Seven quantum particles joined as a network of 10 bonds: bounds from springs

Seven distinguishable particles of mass 1 move in the one-dimensional continuum at zero total momentum. They are bonded along 14, 15, 23, 24, 25, 36, 37, 47, 56, 67, and H = Σpᵢ²/2mᵢ + Σ_bonds v(r), with ħ = 1. Bound the ground-state energy E for v = √r and v = r³.

Bounds are rounded outwards (lower ones down, upper ones up), and the constants in their formulas in the safe direction. Percentages come from the printed numbers.

If the kinetic energy is at least Σap², with each p conjugate to its bond, then E is at least the sum of the lowest levels e(a) of ap² + v. The naive split divides each particle's 1/2m equally among its bonds. Any springs kr²/2 on the bonds give a split that wastes nothing: if their ground state has ⟨r²⟩ = (1/2)D on a bond, then a = kD²/2 and p = Σₗ⟨rₗ·r⟩pₗ/⟨r²⟩ (optimized Hall–Post). In the tables D, a and e are rounded down in turn, and sums count each bond of a row. For k = 1 the normal modes' z = ω² solve (z² − 5z + 5)(z² − 7z + 11)(z² − 8z + 14) = 0, and are 1.38, 2.38, 2.59, 3.62, 4.62, 5.41, so Σω = ΣD ≈ 10.70.
bonds | naive a | D | a
14, 15 | 1/4 + 1/6 = 5/12 | 1.139588 | 0.649330
23 | 1/6 + 1/6 = 1/3 | 1.066171 | 0.568360
24, 25 | 1/6 + 1/6 = 1/3 | 1.057137 | 0.558769
36, 37 | 1/6 + 1/6 = 1/3 | 1.026104 | 0.526444
47, 56 | 1/6 + 1/6 = 1/3 | 1.080719 | 0.583976
67 | 1/6 + 1/6 = 1/3 | 1.031618 | 0.532117

For v = √r, scaling gives e(a) ≥ 1.05961 a^(1/5). The best springs obey k ∝ 1/D^(3/4), solved by iteration (0.06 s) and rounded.
bond | naive e | e at k = 1 | tuned k | D | a | e
14 (×2) | 0.8894 | 0.97193 | 0.89 | 1.19881 | 0.63952 | 0.96898
23 | 0.8505 | 0.94639 | 0.96 | 1.08397 | 0.56399 | 0.94493
24 (×2) | 0.8505 | 0.94317 | 0.97 | 1.07956 | 0.56524 | 0.94534
36 (×2) | 0.8505 | 0.93200 | 1 | 1.03147 | 0.53196 | 0.93394
47 (×2) | 0.8505 | 0.95153 | 0.95 | 1.10618 | 0.58122 | 0.95063
67 | 0.8505 | 0.93400 | 0.99 | 1.03982 | 0.53520 | 0.93508
Summing over bonds gives E ≥ 8.5828 (naive), 9.47765 (k = 1) and 9.47779 (tuned k). Parabolas α + 0.731 kr²/2 that touch v lie above it, so envelope theory gives Σα + (1/2)Σω ≤ 6.7081 + 5.2315 × √0.731, and E ≤ 11.1810. A Gaussian with variances sD has ⟨H⟩ ≤ 1.3079/s + 8.4095 s^(1/4), so E ≤ 9.5599 at s = 0.684. Write it as exp(−ρ²/4s). Any function of this hyperradius ρ sees at most −0.87194∇² + 5.5480 √ρ in 6 dimensions, the operator that reproduces those terms, so E ≤ 9.5359.
Thus 9.47779 ≤ E ≤ 9.5359. Relative to the best upper bound, the three splits fall short by 10%, 0.61% and 0.61%, and the envelope misses by 17%. Tuning the springs closes under 1% of the gap left at k = 1.

For v = r³, scaling gives e(a) ≥ 1.02294 a^(3/5). The best springs obey k ∝ √D, solved by iteration (0.06 s) and rounded.
bond | naive e | e at k = 1 | tuned k | D | a | e
14 (×2) | 0.6049 | 0.789458 | 1 | 1.142528 | 0.652685 | 0.791903
23 | 0.5291 | 0.728826 | 0.97 | 1.083029 | 0.568881 | 0.729227
24 (×2) | 0.5291 | 0.721422 | 0.97 | 1.071155 | 0.556475 | 0.719643
36 (×2) | 0.5291 | 0.696083 | 0.96 | 1.045627 | 0.524801 | 0.694779
47 (×2) | 0.5291 | 0.740776 | 0.98 | 1.093342 | 0.585744 | 0.742121
67 | 0.5291 | 0.700574 | 0.96 | 1.050691 | 0.529896 | 0.698818
Summing over bonds gives E ≥ 5.4426 (naive), 7.324878 (k = 1) and 7.324937 (tuned k). Parabolas α + 1.92 kr²/2 that touch v lie below it, so envelope theory gives Σα + (1/2)Σω ≥ −1.2157 + 5.2864 × √1.92, and E ≥ 6.1093. A Gaussian with variances sD has ⟨H⟩ ≤ 1.32161/s + 18.0142 s^(3/2), so E ≤ 7.3654 at s = 0.299. Functions of its hyperradius see at most −0.881074∇² + 1.09511 ρ³ in 6 dimensions, so E ≤ 7.3501.
Thus 7.324937 ≤ E ≤ 7.3501. Relative to the best upper bound, the three splits fall short by 26%, 0.34% and 0.34%, and the envelope misses by 17%. Tuning the springs closes under 1% of the gap left at k = 1.